Local energies of the spin-(1, ½, ½) Heisenberg AB₂ chain

Each cell n ∈ ℤ has spins aₙ, bₙ and cₙ of lengths 1, ½ and ½ (ħ = 1), and

H = Σₙ [aₙ·bₙ + aₙ·cₙ + bₙ·aₙ₊₁ + cₙ·aₙ₊₁].

Bound the ground-state energy per cell, e, by Barta's inequality with Jastrow functions.

Bounds are rounded outwards (lower ones down, upper ones and ⟨H⟩ up), but a fraction's decimal after ≈ is rounded to the nearest. Gaps come from the printed bounds.

Turning every aₙ by π about z leaves no positive off-diagonal element. The ground state is then nonnegative, so for any ψ > 0, e is an average of the local energy Hψ/ψ per cell over configurations, and at least its minimum. For spins of length s and z component m, put ψ = φ Π √binomial(2s, s + m). A step from m to m ± 1 then contributes s ∓ m in place of a square root. A pattern lists the sites in the order a₁, b₁, c₁, a₂, … and repeats. In patterns, +, 0 and − are m = 1, 0 and −1.

For φ = 1 the local energy is 2 on +↑↑, −2 on +↑↓ and −6 on +↓↓, and a search of all patterns finds nothing lower than −6.

For φ = Πₙ u^((aᶻₙ)²), lowering aᶻₙ and raising bᶻₙ multiplies φ by u^(−2aᶻₙ + 1); lowering aᶻₙ and raising cᶻₙ, by u^(−2aᶻₙ + 1); lowering bᶻₙ and raising aᶻₙ₊₁, by u^(2aᶻₙ₊₁ + 1); lowering cᶻₙ and raising aᶻₙ₊₁, by u^(2aᶻₙ₊₁ + 1) (with the values before the move).

pattern | local energy | at u = 2
+↑↑ | 2 | 2.0000
+↑↓ | −2u⁻¹ | −1.0000
+↓↓ | −2 − 4u⁻¹ | −4.0000
0↑↑ | −2u | −4.0000

Each piece of the local energy depends on at most three consecutive spins, so a configuration is a path through overlapping words, and the lowest is a cycle. The table shows a few, including the lowest from a search of them all, the pattern +↓↓, so e ≥ −4.

For φ = Πₙ u^((aᶻₙ)²) v^(2 (aᶻₙbᶻₙ + cᶻₙaᶻₙ₊₁)), lowering aᶻₙ and raising bᶻₙ multiplies φ by u^(−2aᶻₙ + 1) v^(−2cᶻₙ₋₁ + 2aᶻₙ − 1); lowering aᶻₙ and raising cᶻₙ, by u^(−2aᶻₙ + 1) v^(−2cᶻₙ₋₁ − 2bᶻₙ + 2aᶻₙ₊₁); lowering bᶻₙ and raising aᶻₙ₊₁, by u^(2aᶻₙ₊₁ + 1) v^(−2aᶻₙ + 2cᶻₙ + 2bᶻₙ₊₁); lowering cᶻₙ and raising aᶻₙ₊₁, by u^(2aᶻₙ₊₁ + 1) v^(−2aᶻₙ₊₁ + 2bᶻₙ₊₁ − 1).

pattern | local energy | at u = 11/8, v = 4/5
+↑↑ | 2 | 2.0000
+↑↓ | −u⁻¹ − u⁻¹v² | −1.1927
+↓↓ | −2 − 2(u⁻¹v² + u⁻¹v⁴) | −3.5267
0↑↑ | −u − uv² | −2.2550
0↑↓ | −uv⁻² − u | −3.5234
+↑↓−↓↑ | −2u⁻¹v⁻⁴ | −3.5511

With words of five spins, the search finds no cycle below the pattern +↑↓−↓↑, so e ≥ −625/176 ≈ −3.5511.

For φ = Πₙ u^((aᶻₙ)²) v^(2 (aᶻₙbᶻₙ + aᶻₙcᶻₙ + bᶻₙaᶻₙ₊₁ + cᶻₙaᶻₙ₊₁)) w^(aᶻₙaᶻₙ₊₁), lowering aᶻₙ and raising bᶻₙ multiplies φ by u^(−2aᶻₙ + 1) v^(−2bᶻₙ₋₁ − 2cᶻₙ₋₁ + 2aᶻₙ − 2cᶻₙ + 2aᶻₙ₊₁ − 1) w^(−aᶻₙ₋₁ − aᶻₙ₊₁); lowering aᶻₙ and raising cᶻₙ, by u^(−2aᶻₙ + 1) v^(−2bᶻₙ₋₁ − 2cᶻₙ₋₁ + 2aᶻₙ − 2bᶻₙ + 2aᶻₙ₊₁ − 1) w^(−aᶻₙ₋₁ − aᶻₙ₊₁); lowering bᶻₙ and raising aᶻₙ₊₁, by u^(2aᶻₙ₊₁ + 1) v^(−2aᶻₙ + 2cᶻₙ − 2aᶻₙ₊₁ + 2bᶻₙ₊₁ + 2cᶻₙ₊₁ − 1) w^(aᶻₙ + aᶻₙ₊₂); lowering cᶻₙ and raising aᶻₙ₊₁, by u^(2aᶻₙ₊₁ + 1) v^(−2aᶻₙ + 2bᶻₙ − 2aᶻₙ₊₁ + 2bᶻₙ₊₁ + 2cᶻₙ₊₁ − 1) w^(aᶻₙ + aᶻₙ₊₂).

pattern | local energy | at u = 11/10, v = 11/13, w = 11/10
+↑↑ | 2 | 2.0000
+↑↓ | −2u⁻¹v²w⁻² | −1.0758
+↓↓ | −2 − 4u⁻¹v⁶w⁻² | −3.10301
0↑↑ | −2uv² | −1.5751
0↑↓ | −2uv⁻² | −3.0727
+↑↑−↓↓ | −2u⁻¹v⁻²w² | −3.0727

With words of seven spins, the search finds no cycle below the pattern +↓↓, so e ≥ −3.1031.

A matrix-product state of bond dimension 32 gives e ≤ −2.802. Each row below optimizes one factor for every product of z components of its type and of even degree. Distances count places in the order above. The factors printed above were simplified, so a row of the same type can do better. A gap is the distance to −2.802 as a fraction of |e| ≈ 2.802.

products | factors | e ≥ | gap | some lowest patterns | ⟨H⟩ in ψ | time
one site | 1 | −4 | 43% | 0↓↓, −↑↑ | −1.59999 | 0.01 s
pairs, distance ≤ 1 | 4 | −3.528 | 26% | 0↑↓, −↑↑, +↑↓−↓↑ | −2.181 | 0.02 s
pairs, distance ≤ 2 | 7 | −3.088 | 10% | 0↑↓, 0↓↑, −↑↑ | −2.568 | 0.02 s
pairs, distance ≤ 3 | 10 | −3.088 | 10% | 0↑↓, 0↓↑, −↑↑ | −2.484 | 0.04 s
pairs, distance ≤ 4 | 13 | −3.024 | 7.9% | 0↑↓, 0↓↑, −↑↑ | −2.610 | 0.2 s
degree ≤ 4, distance ≤ 2 | 10 | −3.088 | 10% | 0↑↓, 0↓↑, −↑↑ | −2.392 | 0.03 s
degree ≤ 4, distance ≤ 3 | 23 | −3.00001 | 7.1% | +↓↓, 0↑↓, 0↓↑ | −2.444 | 0.1 s

So local energies and that state give −3.00001 ≤ e ≤ −2.802. The lower bound comes from the optimized factors of the row “degree ≤ 4, distance ≤ 3”, by a separate certificate that is not printed. For comparison, locally translation-invariant density matrices on nine spins give e ≥ −2.873 (0.4 s), a gap of 0.071, which is 2.8 times narrower than the 0.19801 of local energies. Altogether, with those density matrices, −2.873 ≤ e ≤ −2.802.